Two coupled potential curves

(a) A particle on the line with two internal states has H = −d²/dx² + [[V₁, C], [C, V₂]] (ħ²/2m = 1), with V₁ = x² + x, V₂ = 9x² − 2x + 1 and C = x/2. Enclose its lowest energy E₀.
(b) As in (a), with V₂ = 9x² − 6x + 1.

Bounds are rounded outwards (lower ones down, upper ones up). Gaps and percentages come from the rounded numbers as printed.

(a) Each channel obeys −d²/dx² ≥ W′ − W² with a W of its own. So with Uᵢ = Vᵢ + Wᵢ′ − Wᵢ², H ≥ E if U₁ > E and (U₁ − E)(U₂ − E) ≥ C² everywhere.

Take W₁ = W₂ = x + 1/2, and E = 7/10. Then
  U₁ − E = 1/20
  U₂ − E = 8x² − 3x + 21/20
  (U₁ − E)(U₂ − E) − C² = 3x²/20 − 3x/20 + 21/400 = (3/20)(x − 1/2)² + 3/200
so E₀ ≥ 7/10 = 0.7.

Upper bound. Put exp(−a(x − bᵢ)²/2) in channel i, with overlap exp(−a(b₁ − b₂)²/4). For a = 1, b₁ = −1/2 and b₂ = −1, the channels' energies are 1/2 + 1/2 − 1/4 = 3/4 and 1/2 + 9/2 + 12 = 17, and their coupling is −3e^(−1/16)/8. So E₀ ≤ 71/8 − √((65/8)² + 9e^(−1/8)/64) < 0.7424.

So 0.7000 ≤ E₀ ≤ 0.7424, a gap of 4.2% of the height above the lower adiabatic curve's minimum (1.00). Numerically (uncertified) E₀ ≈ 0.73792. On the same scale the lower bound misses it by 3.8%, and the upper by 0.45%.

(b) Take W₁ = W₂ = 3x/4 + 1/4, and E = 1/3. Then
  U₁ − E = 7x²/16 + 5x/8 + 17/48 = (7/16)(x + 5/7)² + 11/84
  U₂ − E = 135x²/16 − 51x/8 + 65/48
  (U₁ − E)(U₂ − E) − C² = 945x⁴/256 + 159x³/64 − 251x²/384 − 271x/192 + 1105/2304 = (945/256)(x² + 106x/315 − 1/3)² + (49/40)(x − 5/21)² + 23x²/140
so E₀ ≥ 1/3 > 0.333.

For a = 1, b₁ = −1/2 and b₂ = −1, the channels' energies are 1/2 + 1/2 − 1/4 = 3/4 and 1/2 + 9/2 + 16 = 21, and their coupling is −3e^(−1/16)/8. So E₀ ≤ 87/8 − √((81/8)² + 9e^(−1/8)/64) < 0.744.

So 0.333 ≤ E₀ ≤ 0.744, a gap of 41% of the height above the lower adiabatic curve's minimum (0.998). Numerically (uncertified) E₀ ≈ 0.7388. On the same scale the lower bound misses it by 41%, and the upper by 0.52%.